Ground-state phase diagram of the Ising model on the compressed body-centred tetragonal lattice

The infinite compressed body-centred tetragonal lattice consists of the integer points (x, y, z) with all three coordinates even or all odd, with metric R² = 2x² + 2y² + z². Each site has a spin σ = ±1, and H = Σ J σᵢσⱼ, counting each pair once, with couplings labelled by symmetry class.

class | R² | example | pairs per site
1 | 4 | (0,0,0) to (0,0,2) | 1
2 | 5 | (0,0,0) to (1,1,1) | 4
3 | 8 | (0,0,0) to (2,0,0) | 2
5 | 13 | (0,0,0) to (1,1,3) | 4

Bound the ground-state energy per site, E₀, for all real J₁, J₂, J₃ and J₅.

With spatial averages C = ⟨σᵢσⱼ⟩, the energy per site is E = J₁C₁ + 4J₂C₂ + 2J₃C₃ + 4J₅C₅. An inequality that holds in every state of a small cluster can be averaged over all the cluster's symmetry images. That makes it a linear constraint on these moments in any configuration, periodic or not. Below, a, b, c, … are the values on a cluster's sites, in order, and brackets give the classes of their pairs.

On the triangle a (0,0,−2), b (0,0,0), c (1,1,1) [ab in class 1; bc in 2; ac in 5], ⟨(a−b+c)²⟩ = 3 − 2C₁ − 2C₂ + 2C₅ ≥ 1, as the sum is odd, so L₁ = 1 − C₁ − C₂ + C₅ ≥ 0.
On the sites of L₁, (b+c−a)² ≥ 1 gives L₂ = 1 − C₁ + C₂ − C₅ ≥ 0.
On the triangle a (0,0,0), b (2,0,0), c (1,1,3) [ab in 3; ac, bc in 5], (a+b−c)² ≥ 1 gives L₃ = 1 + C₃ − 2C₅ ≥ 0.
On the sites of L₃, (a+b+c)² ≥ 1 gives L₄ = 1 + C₃ + 2C₅ ≥ 0.
On (0,0,0), (1,1,1), (0,0,2) [ac in 1; ab, bc in 2], (a−b+c)² ≥ 1 gives L₅ = 1 + C₁ − 2C₂ ≥ 0.
On the sites of L₁, (a+b−c)² ≥ 1 gives L₆ = 1 + C₁ − C₂ − C₅ ≥ 0.
On the sites of L₁, (a+b+c)² ≥ 1 gives L₇ = 1 + C₁ + C₂ + C₅ ≥ 0.
On the sites of L₅, (a+b+c)² ≥ 1 gives L₈ = 1 + C₁ + 2C₂ ≥ 0.
On (0,0,0), (1,1,1), (2,0,2) [ab, bc in 2; ac in a further class 4, with R² = 12], (a−b+c)² ≥ 1 gives 1 − 2C₂ + C₄ ≥ 0. On a (0,0,0), b (2,0,0), c (0,0,2), d (1,−1,3), e (1,1,3) [ac in 1; cd, ce in 2; ab, de in 3; bc in 4; ad, ae, bd, be in 5], ⟨(a+b−c+d+e)²⟩ = 5 − 2C₁ − 4C₂ + 4C₃ + 8C₅ − 2C₄ ≥ 1, so 2 − C₁ − 2C₂ + 2C₃ + 4C₅ − C₄ ≥ 0. Adding these two cancels C₄ and leaves L₉ = 3 − C₁ − 4C₂ + 2C₃ + 4C₅ ≥ 0.
On (0,0,0), (1,1,1), (2,0,2) [ab, bc in 2; ac in 4], (a+b+c)² ≥ 1 gives 1 + 2C₂ + C₄ ≥ 0. On a (0,0,0), b (2,0,0), c (0,0,2), d (1,−1,3), e (1,1,3) [ac in 1; cd, ce in 2; ab, de in 3; bc in 4; ad, ae, bd, be in 5], ⟨(c+d+e−a−b)²⟩ = 5 − 2C₁ + 4C₂ + 4C₃ − 8C₅ − 2C₄ ≥ 1, so 2 − C₁ + 2C₂ + 2C₃ − 4C₅ − C₄ ≥ 0. Adding these two cancels C₄ and leaves L₁₀ = 3 − C₁ + 4C₂ + 2C₃ − 4C₅ ≥ 0.
On a (0,0,0), b (2,0,0), c (1,−1,1), d (1,1,1), e (0,0,2), f (1,1,3), add these lines, whose means follow the arrows:
  ae − df → 0, in class 1
  −(ce + de) − 2(ac + ad + bc + bd) → −10C₂
  2(ab + cd) → 4C₃
  af + bf → 2C₅
  be − cf → 0, in class 4
Over 2⁶ states the least sum is −4, so L₁₁ = 2 − 5C₂ + 2C₃ + C₅ ≥ 0.
On the sites of L₁₁, add:
  ae − df → 0, in class 1
  2(ac + ad + bc + bd) + ce + de → 10C₂
  2(ab + cd) → 4C₃
  −(af + bf) → −2C₅
  be − cf → 0, in class 4
Over 2⁶ states the least sum is −4, so L₁₂ = 2 + 5C₂ + 2C₃ − C₅ ≥ 0.
On a (1,−1,−1), b (1,1,−1), c (0,0,0), d (2,0,0), e (1,1,1), f (0,0,2), g (2,0,2), add:
  −(ac + ad + bc + bd + ce + de + ef + eg) → −8C₂
  2ab + cd + fg → 4C₃
  af + ag + bf + bg → 4C₅
Over 2⁷ states the least sum is −4, so L₁₃ = 1 − 2C₂ + C₃ + C₅ ≥ 0.
On the sites of L₁₃, add:
  ac + ad + bc + bd + ce + de + ef + eg → 8C₂
  2ab + cd + fg → 4C₃
  −(af + ag + bf + bg) → −4C₅
Over 2⁷ states the least sum is −4, so L₁₄ = 1 + 2C₂ + C₃ − C₅ ≥ 0.

These, with the obvious 1 − C₃ ≥ 0, enclose a polytope with 11 vertices. As E is linear, its least value at a vertex bounds E₀ from below.

vertex | k with Lₖ = 0 | C₁ | C₂ | C₃ | C₅ | E
I | 1, 2, 3, 5, 6, 11 | 1 | 1 | 1 | 1 | J₁ + 4J₂ + 2J₃ + 4J₅
II | 1, 2, 3, 4, 9, 10, 11, 12, 13, 14 | 1 | 0 | −1 | 0 | J₁ − 2J₃
III | 1, 2, 4, 7, 8, 12 | 1 | −1 | 1 | −1 | J₁ − 4J₂ + 2J₃ − 4J₅
IV | 2, 3, 6, 8, 10 | −1/3 | −1/3 | 1 | 1 | (6J₃ + 12J₅ − J₁ − 4J₂)/3
V | 1, 5, 9, 11, 13 | 0 | 1/2 | 1/2 | −1/2 | 2J₂ + J₃ − 2J₅
VI | 2, 8, 10, 12, 14 | 0 | −1/2 | 1/2 | 1/2 | J₃ + 2J₅ − 2J₂
VII | 5, 6, 7, 8 | −1 | 0 | 1 | 0 | 2J₃ − J₁
VIII | 3, 4, 5, 6, 7, 8, 11, 12, 13, 14 | −1 | 0 | −1 | 0 | −J₁ − 2J₃
IX | 1, 4, 5, 7, 9 | −1/3 | 1/3 | 1 | −1 | (4J₂ + 6J₃ − J₁ − 12J₅)/3
X | 4, 5, 9, 13 | −1/3 | 1/3 | 1/3 | −2/3 | (4J₂ + 2J₃ − J₁ − 8J₅)/3
XI | 3, 8, 10, 14 | −1/3 | −1/3 | 1/3 | 2/3 | (2J₃ + 8J₅ − J₁ − 4J₂)/3

Periodic structures realize these:
I: σ = +1 everywhere.
II: σ = −1 only where x − y ≡ 0 mod 4 (2-site cell).
III: σ = −1 only where x ≡ 0 mod 2 (2-site cell).
IV: σ = +1 only where z ≡ 0 mod 3 (3-site cell).
V: σ = −1 only where x − z ≡ 0, 2 mod 8 (4-site cell).
VI: σ = −1 only where 3x − z ≡ 0, 2 mod 8 (4-site cell).
VII: σ = −1 only where z ≡ 0, 1 mod 4 (4-site cell).
VIII: σ = −1 only where x + y + z ≡ 0, 1 mod 4 (4-site cell).
IX: σ = −1 only where z ≡ 0, 1, 2 mod 6 (6-site cell).
X: σ = −1 only where x + y − 2z ≡ 0, 2, 4 mod 12 (6-site cell).
XI: σ = −1 only where 3x + 3y + 2z ≡ 0, 2, 6 mod 12 (6-site cell).

As all 11 are realized, the bound is always exact. A realized vertex is a ground state wherever no adjacent vertex (in brackets) is lower, for example:
IX: J₁ + 2J₂ + 6J₅ ≥ 0 (I), J₁ + 3J₅ ≥ J₂ + 3J₃ (II), J₁ ≥ 4J₂ (III), J₁ + 2J₂ + 6J₅ ≥ 3J₃ (V), 6J₅ ≥ J₁ + 2J₂ (VII), 6J₅ ≥ J₁ + 2J₂ + 6J₃ (VIII), J₅ ≥ J₃ (X).
X: J₁ + 2J₅ ≥ J₂ + 2J₃ (II), J₁ + 2J₂ + J₃ + 2J₅ ≥ 0 (V), 4J₅ ≥ J₁ + 2J₂ + 4J₃ (VIII), J₃ ≥ J₅ (IX).
XI: J₁ + J₂ ≥ 2J₃ + 2J₅ (II), J₃ + J₅ ≥ 0 (IV), J₁ + J₃ ≥ 2J₂ + 2J₅ (VI), 2J₂ ≥ J₁ + 4J₃ + 4J₅ (VIII).

The last table starts from the box in which each moment has its own range, and admits the Lₖ by cluster size. It counts the region's vertices and those that a structure realizes. The searches whose results were kept took 1 s.

inequalities | vertices | realized | relative volume
none | 16 | 2 | 8.43
up to 3 sites | 9 | 7 | 1.17
up to 5 sites | 11 | 7 | 1.13
up to 6 sites | 11 | 9 | 1.002
up to 7 sites | 11 | 11 | 1.000